3 to 13 fermions held together by a Gaussian well in one dimension

N identical fermions move in the one-dimensional continuum at zero total momentum, with H = Σpᵢ²/2m + Σv(rᵢⱼ) over all pairs and v(r) = −20 exp(−r²). Units are ħ = m = 1. They have two spin states. Bound the bottom E of the spectrum when these hold 2 + 1, 3 + 3, 5 + 5 or 7 + 6 particles.

Bounds are rounded outwards (lower ones down, upper ones up), with each boson energy in the summary rounded up. Gaps come from the printed numbers.

Pairs. At zero total momentum H is the sum over pairs of ap² + v with a = 2/N (Hall–Post), so an even pair is above that operator's lowest even level, and an odd pair above its lowest odd one (0 if there is none). Even pairs outnumber odd ones by at most Σ(column − row) over the Young diagram whose columns are the spin populations.
Stars. H is also half the sum, over each choice of a central particle, of the others moving independently around it in ap² + v with a = 1/(N − 1) (Lévy-Leblond). They must fill its levels by Pauli's rule. Let Fₙ be the sum of the lowest n, and F′ₙ the same for particles that must vanish at the centre, which see each odd level twice. A spin state with n particles then contributes [(N − n)Fₙ + nF′ₙ₋₁]/2.
Upper bounds come from determinants of oscillator orbitals, the lowest being exp(−r²/2s). With Q quanta, their internal kinetic energy is (Q + (1/2)(N − 1))/2s, and their potential energy is a sum of Talmi integrals Iₖ, the means of v in the densities r²ᵏ exp(−r²/2s). As v is concave in r², any tangent α + λr² lies above it, and that solvable problem bounds E from the same side (envelope theory).

N = 2 + 1. At a = 2/3 the even and odd levels are at least −16.60 and −10.35. The diagram gives 0, so on average at least 1.5 of the 3 pairs are odd, and E ≥ 1.5 × (−16.60) + 1.5 × (−10.35) ≥ −40.43. At a = 1/2 the lowest states are at or above −17.03, −11.49 and −6.81, so E ≥ 0.5 F₂ + F′₁ + F₁ = 0.5 × (−28.52) + 1 × (−11.49) + 1 × (−17.03) ≥ −42.78. The determinant has Q = 1 and ⟨H⟩ = 1/s + (3/2)I₀ + (3/2)I₁. At s = 0.115, I₀, I₁, … ≈ −18.03, −14.66, so ⟨H⟩ ≈ 8.70 − 49.04 and E ≤ −40.34. The tangent at r = 0.449 has α ≈ −19.644 and λ ≈ 16.348, so E ≤ 3α + 2√(6λ) ≤ −39.12.

N = 3 + 3. At a = 1/3 the even and odd levels are at least −17.55 and −12.90. The diagram gives −3, so at least 9 of the 15 pairs are odd, and E ≥ 6 × (−17.55) + 9 × (−12.90) ≥ −221.4. At a = 1/5 the lowest states are at or above −18.08, −14.39, −11.02 and −8.00, so E ≥ 3 F₃ + 3 F′₂ = 3 × (−43.49) + 3 × (−28.78) ≥ −216.9. The determinant has Q = 6 and ⟨H⟩ = 4.25/s + (321/64)I₀ + (129/16)I₁ − (81/32)I₂ + (45/16)I₃ + (105/64)I₄. At s = 0.0859, I₀, I₁, … ≈ −18.48, −15.77, −13.46, −11.48, −9.799, so ⟨H⟩ ≈ 49.5 − 234.1 and E ≤ −184.6. The tangent at r = 0.499 has α ≈ −19.474 and λ ≈ 15.592, so E ≤ 15α + 8.5√(12λ) ≤ −175.8.

N = 5 + 5. At a = 1/5 the even and odd levels are at least −18.08 and −14.39. The diagram gives −15, so at least 30 of the 45 pairs are odd, and E ≥ 15 × (−18.08) + 30 × (−14.39) ≥ −702.9. At a = 1/9 the lowest states are at or above −18.56, −15.74, −13.11, −10.66, −8.40 and −6.35, so E ≥ 5 F₅ + 5 F′₄ = 5 × (−66.47) + 5 × (−52.80) ≥ −596.4. The determinant has Q = 20 and ⟨H⟩ = 12.25/s + ⟨V⟩. At s = 0.0736, ⟨H⟩ ≈ 166.44 − 654.55 and E ≤ −488.1. The tangent at r = 0.566 has α ≈ −19.17 and λ ≈ 14.52, so E ≤ 45α + 24.5√(20λ) ≤ −445.1.

N = 7 + 6. At a = 2/13 the even and odd levels are at least −18.31 and −15.04. The diagram gives −30, so at least 54 of the 78 pairs are odd, and E ≥ 24 × (−18.31) + 54 × (−15.04) ≥ −1252. At a = 1/12 the lowest states are at or above −18.75, −16.29, −13.97, −11.78, −9.73, −7.84, −6.10 and −4.52, so E ≥ 3 F₇ + 3.5 F′₆ + 3.5 F₆ + 3 F′₅ = 3 × (−84.46) + 3.5 × (−71.82) + 3.5 × (−78.36) + 3 × (−63.98) ≥ −971. The determinant has Q = 36 and ⟨H⟩ = 21/s + ⟨V⟩. At s = 0.0693, ⟨H⟩ ≈ 303.0 − 1080.6 and E ≤ −777. The tangent at r = 0.608 has α ≈ −18.93 and λ ≈ 13.82, so E ≤ 78α + 42√(26λ) ≤ −680.

Summary. The first bound puts every pair in the even level. The gap is between the best lower bound and the upper one, relative to the size of the lower bound.
N | no Pauli rule | parity | stars | upper bound | gap
2 + 1 | −49.80 | −40.43 | −42.78 | −40.34 | 0.22% (parity)
3 + 3 | −263.3 | −221.4 | −216.9 | −184.6 | 15% (stars)
5 + 5 | −813.6 | −702.9 | −596.4 | −488.1 | 18% (stars)
7 + 6 | −1429 | −1252 | −971 | −777 | 20% (stars)
Subtracting the energy of a Gaussian state of as many bosons proves that antisymmetry costs at least −40.43 + 49.78 = 9.35 for N = 3, −216.9 + 263.1 = 46.2 for N = 6, −596.4 + 813.3 = 216.9 for N = 10 and −971 + 1427 = 456 for N = 13.